Energy bounds for the spin-1 XX chain with bonds from the substitution A → AB, B → AABB

An infinite chain has spins Sₙ of length 1 (ħ = 1). A bond of type A adds 0.25 (SˣₙSˣₙ₊₁ + SʸₙSʸₙ₊₁) to H, and one of type B adds SˣₙSˣₙ₊₁ + SʸₙSʸₙ₊₁. The letters are those of the infinite word that A → AB, B → AABB generates. Bound the ground-state energy per site, e.

Bounds are rounded outwards (lower ones down, upper ones up). Gaps come from the printed bounds.

The word begins ABAABBABABAABBAABBABAABB. The letter counts transform by [[1, 2], [1, 2]], with leading eigenvalue 3, so A and B have frequencies 1/2 and 1/2. Counting longer words in the substituted ones gives theirs likewise. Share each term equally among the windows of three spins that hold it. H is the sum of the windows' operators, so e is at least the mean of their lowest levels.

bonds | frequency | operator | lowest level
AA | 1/6 | 0.125 (Sˣ₁Sˣ₂ + Sʸ₁Sʸ₂) + 0.125 (Sˣ₂Sˣ₃ + Sʸ₂Sʸ₃) | −√6/8 ≈ −0.3062
AB | 1/3 | 0.125 (Sˣ₁Sˣ₂ + Sʸ₁Sʸ₂) + 0.5 (Sˣ₂Sˣ₃ + Sʸ₂Sʸ₃) | −0.7871
BA | 1/3 | 0.5 (Sˣ₁Sˣ₂ + Sʸ₁Sʸ₂) + 0.125 (Sˣ₂Sˣ₃ + Sʸ₂Sʸ₃) | −0.7871
BB | 1/6 | 0.5 (Sˣ₁Sˣ₂ + Sʸ₁Sʸ₂) + 0.5 (Sˣ₂Sˣ₃ + Sʸ₂Sʸ₃) | −√6/2 ≈ −1.2247

So e ≥ −0.7799.

On four spins equal shares give −0.7650. Shares may depend on the word, if they still add up along the chain. These optimized and rounded ones do better:

bonds | frequency | operator | lowest level
AAB | 1/6 | 0.05 (Sˣ₁Sˣ₂ + Sʸ₁Sʸ₂) + 0.1 (Sˣ₂Sˣ₃ + Sʸ₂Sʸ₃) + 0.05 (Sˣ₃Sˣ₄ + Sʸ₃Sʸ₄) | −0.2353
ABA | 1/6 | 0.1 (Sˣ₁Sˣ₂ + Sʸ₁Sʸ₂) + 0.9 (Sˣ₂Sˣ₃ + Sʸ₂Sʸ₃) + 0.1 (Sˣ₃Sˣ₄ + Sʸ₃Sʸ₄) | −1.3686
ABB | 1/6 | 0.1 (Sˣ₁Sˣ₂ + Sʸ₁Sʸ₂) + 0.55 (Sˣ₂Sˣ₃ + Sʸ₂Sʸ₃) + 0.4 (Sˣ₃Sˣ₄ + Sʸ₃Sʸ₄) | −1.2412
BAA | 1/6 | 0.05 (Sˣ₁Sˣ₂ + Sʸ₁Sʸ₂) + 0.1 (Sˣ₂Sˣ₃ + Sʸ₂Sʸ₃) + 0.05 (Sˣ₃Sˣ₄ + Sʸ₃Sʸ₄) | −0.2353
BAB | 1/6 | 0.05 (Sˣ₁Sˣ₂ + Sʸ₁Sʸ₂) + 0.05 (Sˣ₂Sˣ₃ + Sʸ₂Sʸ₃) + 0.05 (Sˣ₃Sˣ₄ + Sʸ₃Sʸ₄) | −0.1787
BBA | 1/6 | 0.4 (Sˣ₁Sˣ₂ + Sʸ₁Sʸ₂) + 0.55 (Sˣ₂Sˣ₃ + Sʸ₂Sʸ₃) + 0.1 (Sˣ₃Sˣ₄ + Sʸ₃Sʸ₄) | −1.2412

So e ≥ −0.7501.

On five spins equal shares give −0.7531. These optimized and rounded ones do better:

bonds | frequency | operator | lowest level
AABB | 1/6 | 0 | 0
ABAA | 1/9 | 0.1 (Sˣ₁Sˣ₂ + Sʸ₁Sʸ₂) + 0.85 (Sˣ₂Sˣ₃ + Sʸ₂Sʸ₃) + 0.25 (Sˣ₃Sˣ₄ + Sʸ₃Sʸ₄) + 0.05 (Sˣ₄Sˣ₅ + Sʸ₄Sʸ₅) | −1.4910
ABAB | 1/18 | 0.1 (Sˣ₁Sˣ₂ + Sʸ₁Sʸ₂) + 0.85 (Sˣ₂Sˣ₃ + Sʸ₂Sʸ₃) + 0.15 (Sˣ₃Sˣ₄ + Sʸ₃Sʸ₄) + 0.15 (Sˣ₄Sˣ₅ + Sʸ₄Sʸ₅) | −1.5239
ABBA | 1/6 | 0.2 (Sˣ₁Sˣ₂ + Sʸ₁Sʸ₂) + 0.9 (Sˣ₂Sˣ₃ + Sʸ₂Sʸ₃) + 0.85 (Sˣ₃Sˣ₄ + Sʸ₃Sʸ₄) + 0.1 (Sˣ₄Sˣ₅ + Sʸ₄Sʸ₅) | −2.3814
BAAB | 1/6 | 0 | 0
BABA | 1/6 | 0 | 0
BBAA | 1/18 | 0.1 (Sˣ₁Sˣ₂ + Sʸ₁Sʸ₂) + 0.15 (Sˣ₂Sˣ₃ + Sʸ₂Sʸ₃) + 0.15 (Sˣ₃Sˣ₄ + Sʸ₃Sʸ₄) + 0.05 (Sˣ₄Sˣ₅ + Sʸ₄Sʸ₅) | −0.5204
BBAB | 1/9 | 0.1 (Sˣ₁Sˣ₂ + Sʸ₁Sʸ₂) + 0.15 (Sˣ₂Sˣ₃ + Sʸ₂Sʸ₃) + 0.05 (Sˣ₃Sˣ₄ + Sʸ₃Sʸ₄) + 0.15 (Sˣ₄Sˣ₅ + Sʸ₄Sʸ₅) | −0.5421

So e ≥ −0.7364.

From above, cut the chain into blocks in symmetrized ground states, so that cut bonds average to zero. For example, open blocks have ground energies −0.354 for A, −1.414 for B, −1.879 for AAB, −1.789 for ABA, −2.660 for ABB and −2.904 for BAB. Optimized cuts give e ≤ −0.530 for blocks of up to 2 spins, −0.683 for 4, −0.696 for 6, −0.702 for 8 and −0.707 for 10. With up to six, the main blocks are ABBAB (66% of the spins) and BAABB (33%). After 6 substitutions A and B become blocks of 486 and 972 spins that tile the chain with the frequencies of A and B. On them, matrix-product states of bond dimension 16 have energies of at most −349.68 and −700.38, so the mean energy over the mean length gives e ≤ −0.720.

In the optimized lower bounds below, each window may pass to the next any operator on their common spins, which can beat the shares printed above. A gap is the distance to −0.720, as a fraction of |e| ≈ 0.720.

spins | words | equal shares | gap | optimized | gap | time
3 | 4 | −0.7799 | 8.3% | −0.771 | 7.1% | 0.3 s
4 | 6 | −0.7650 | 6.3% | −0.747 | 3.8% | 1 s
5 | 8 | −0.7531 | 4.6% | −0.734 | 1.9% | 16 s

Hence −0.734 ≤ e ≤ −0.720. The lower bound comes from the optimized windows of five spins in this table, by a separate certificate that is not printed.